Moment hierarchy for the mixed-spin (1/2, 5/2) Heisenberg model on the diamond-decorated diamond lattice, J = (1, 1)

Spins 1/2 (A sites) and 5/2 (B sites) sit on the infinite diamond lattice with every bond replaced by a bonded pair of sites, each joined to both its ends. Its 3D cell has ten sites (A1, A2, B1 to B8), and B1(0,−1,0) is B1 shifted by (0,−1,0) cells. Each cell's 20 bonds form two symmetry classes:
class 1, J₁ = 1: A1–B1, A1–B2, A1–B3, A1–B4, A1–B5, A1–B6, A1–B7, A1–B8, A2–B1(0,−1,0), A2–B2, A2–B3(−1,0,0), A2–B4, A2–B5(0,−1,0), A2–B6(−1,0,0), A2–B7(0,0,1), A2–B8(0,0,1) (making a connected net)
class 2, J₂ = 1: B1–B5, B2–B4, B3–B6, B7–B8 (making dimers)
H = Σ J Sᵢ·Sⱼ counts each bond once, with ħ = 1. Bound the ground-state energy per site, e.

Bounds and proved ranges are rounded outwards (lower ends down, upper ends up), and a tiny safety margin can shift even round values. Gaps and percentages come from the printed numbers.

Let c₁, c₂ be the means of ⟨S·S⟩ over each class. Then e = 1.6 c₁ + 0.4 c₂. Squares give a first bound. Their four-spin terms cancel by S×S = iS, and an unbonded pair is given its extreme S·S.
Let S be B1's spin, and L₁ the sum over A1, A2(0,1,0) and L₂ the spin of B5. For U = S + L₁ + L₂ and V = −0.1,
  0 ≤ U†·U + V² = 8.76 + 2S·L₁ + 2S·L₂ + L₁² + 2L₁·L₂ + L₂².
On average S·L₁ = 2c₁, S·L₂ = c₂, L₁² ≤ 2, L₁·L₂ = 2c₁ and L₂² = 8.75, so 8c₁ + 2c₂ ≥ −19.51.
Multiplying by 0.2 gives e ≥ −3.9020.

Any state bounds e from above. These repeat a unit along the given cell vectors, perhaps with commuting or disjoint gates on top, so that interval arithmetic can evaluate them on the infinite lattice.
optimized unit | repeated by | e ≤
ten unentangled spins | (1,0,0) (0,1,0) (0,0,1) | −2.7 + 10⁻⁶
ten spins with 20 commuting gates exp(−iθSᶻSᶻ), one a bond, in local axes | (1,0,0) (0,1,0) (0,0,1) | −3.2714
one 6-site and two 2-site clusters | (1,0,0) (0,1,0) (0,0,1) | −3.5999
two 6-site and four 2-site clusters joined by four 2-site gates | (1,0,0) (0,1,2) (0,1,0) | −3.5999

The matrix ⟨P†Q⟩ over any list of operators is positive semidefinite in every state. A ground state averaged over symmetries keeps its energy, so entries can be equated under translations and 96 point operations, and many vanish or coincide by spin symmetries and time reversal. Optimizing over the remaining entries, or moments, is a semidefinite program, whose dual certificate is verified in interval arithmetic. Lists are centred on A1 and B1, with 1 included, and reach is the sum of an operator's sites' distances from the centre, in bonds. For example, with A1, B1, B2 as sites 0 to 2, the matrix's real part, summed over components, includes
P \ Q | S₀ | S₁ | S₂ | iS₀×S₁ | iS₀×S₂
S₀ | 3/4 | c₁ | c₁ | −c₁ | −c₁
S₁ | c₁ | 35/4 | ⟨S₁·S₂⟩ | c₁ | 0
S₂ | c₁ | ⟨S₁·S₂⟩ | 35/4 | 0 | c₁
iS₀×S₁ | −c₁ | c₁ | 0 | 35/8 − (1/2)c₁ | (1/2)⟨S₁·S₂⟩
iS₀×S₂ | −c₁ | 0 | c₁ | (1/2)⟨S₁·S₂⟩ | 35/8 − (1/2)c₁

rung | operators added (how many at each centre) | moments | e ≥ | relative gap to −3.5999 | uncertified c₁, c₂ | seconds
1 | Sᵢ to reach 1 (9+4) | 5 | −4.1001 | 14% | −0.75, −7.25 | <0.1
2 | Sᵢ to reach 4 (49+58) | 44 | −4.1001 | 14% | −0.75, −7.25 | <0.1
3 | Sᵢ·Sⱼ on bonds to reach 10 (188+125) | 222 | −3.7532 | 4.3% | −0.28, −8.26 | 0.7
4 | Sᵢ×Sⱼ on bonds to reach 8 (80+89) | 407 | −3.6687 | 1.9% | −0.23, −8.23 | 2
5 | rank-2 SᵢSⱼ on bonds to reach 10 (188+125) | 571 | −3.6687 | 1.9% | −0.23, −8.23 | 3
6 | products of spins two steps apart to reach 3 (84+75) | 1014 | −3.6684 | 1.9% | −0.23, −8.23 | 6
7 | three-spin products to reach 4 (160+112) | 1287 | −3.6490 | 1.4% | −0.21, −8.27 | 10
8 | Sᵢ·Sⱼ on bonds to reach 12 (260+281); Sᵢ×Sⱼ on bonds to reach 11 (260+233); rank-2 SᵢSⱼ on bonds to reach 12 (260+281); products of spins two steps apart to reach 4 (228+165); three-spin products to reach 5 (160+232) | 2841 | −3.6488 | 1.4% | −0.21, −8.27 | 65
Rank 2 is the symmetric traceless part of the tensor product, and pairs two steps apart get all three products. Three-spin products live on connected triples, as Sᵢ(Sⱼ·Sₖ) and Sᵢ·(Sⱼ×Sₖ). The levels of a triangle require 2c₁ + c₂ ≥ −8.75, but rung 3 has −8.82. Rung 4 has −8.69.

Starting from rung 7's −3.6490, each group of operators is either dropped or extended by one shell, and the extensions' gains were used to choose rung 8:
operators | e ≥ if dropped | next reach (how many) | moments | e ≥ if extended
Sᵢ | −3.6621 | 5 (121+76) | 1455 | −3.6490
Sᵢ·Sⱼ on bonds | −3.6499 | 11 (260+233) | 1433 | −3.6490
Sᵢ×Sⱼ on bonds | −3.6634 | 9 (152+125) | 1287 | −3.6490
rank-2 SᵢSⱼ on bonds | −3.6490 | 11 (260+233) | 1719 | −3.6490
products of spins two steps apart | −3.6510 | 4 (228+165) | 1717 | −3.6489
three-spin products | −3.6684 | 5 (160+232) | 1788 | −3.6489
Dropping three-spin products costs most, 0.0194 or 40% of that rung's gap. Adding Sᵢ·Sⱼ on bonds gained 0.3469 at first, but only 0.0009 of that is lost by dropping them now.

Rung 8 raises the −3.9020 worked out above to −3.6488, with a separate certificate that isn't printed. So −3.6488 ≤ e ≤ −3.5999, which is 0.8999 to 0.9488 below the unentangled state's −2.7. Minimizing and maximizing a mean under rung 7 and e ≤ −3.5999 bounds it too.
symmetry-averaged mean | rung 8, uncertified | best trial state | proved range
c₁ | −0.212 | −0.125 | −0.328 to −0.098
c₂ | −8.273 | −8.500 | −8.608 to −7.689
S·S on A1–A2 (2 steps) | 0.183 | not run | ≥ −0.096
S·S on A1–B1(0,−1,0) (3 steps) | −0.126 | not run | −0.264 to 0.065 (valid, but the solve stopped short)
S·S on A1–A1(1,0,0) (4 steps) | 0.165 | not run | ≥ −0.172

At other values of J₂, rung 7 and a state with commuting gates, its repeating unit and angles chosen afresh for each row, give these bounds, beside the rung's uncertified means:
J₂ | e ≥ | e ≤ | relative gap | c₁ | c₂ | S·S on A1–A2
0.25 | −1.5880 | −1.5387 | 3.2% | −0.93 | −0.96 | 0.23
0.5 | −2.0824 | −1.9274 | 8.0% | −0.44 | −6.91 | 0.21
0.75 | −2.8363 | −2.5713 | 10% | −0.28 | −7.93 | 0.19
1.25 | −4.4849 | −3.9937 | 12% | −0.17 | −8.43 | 0.18
1.5 | −5.3318 | −4.7276 | 13% | −0.14 | −8.50 | 0.17
2 | −7.0428 | −6.2140 | 13% | −0.10 | −8.60 | 0.17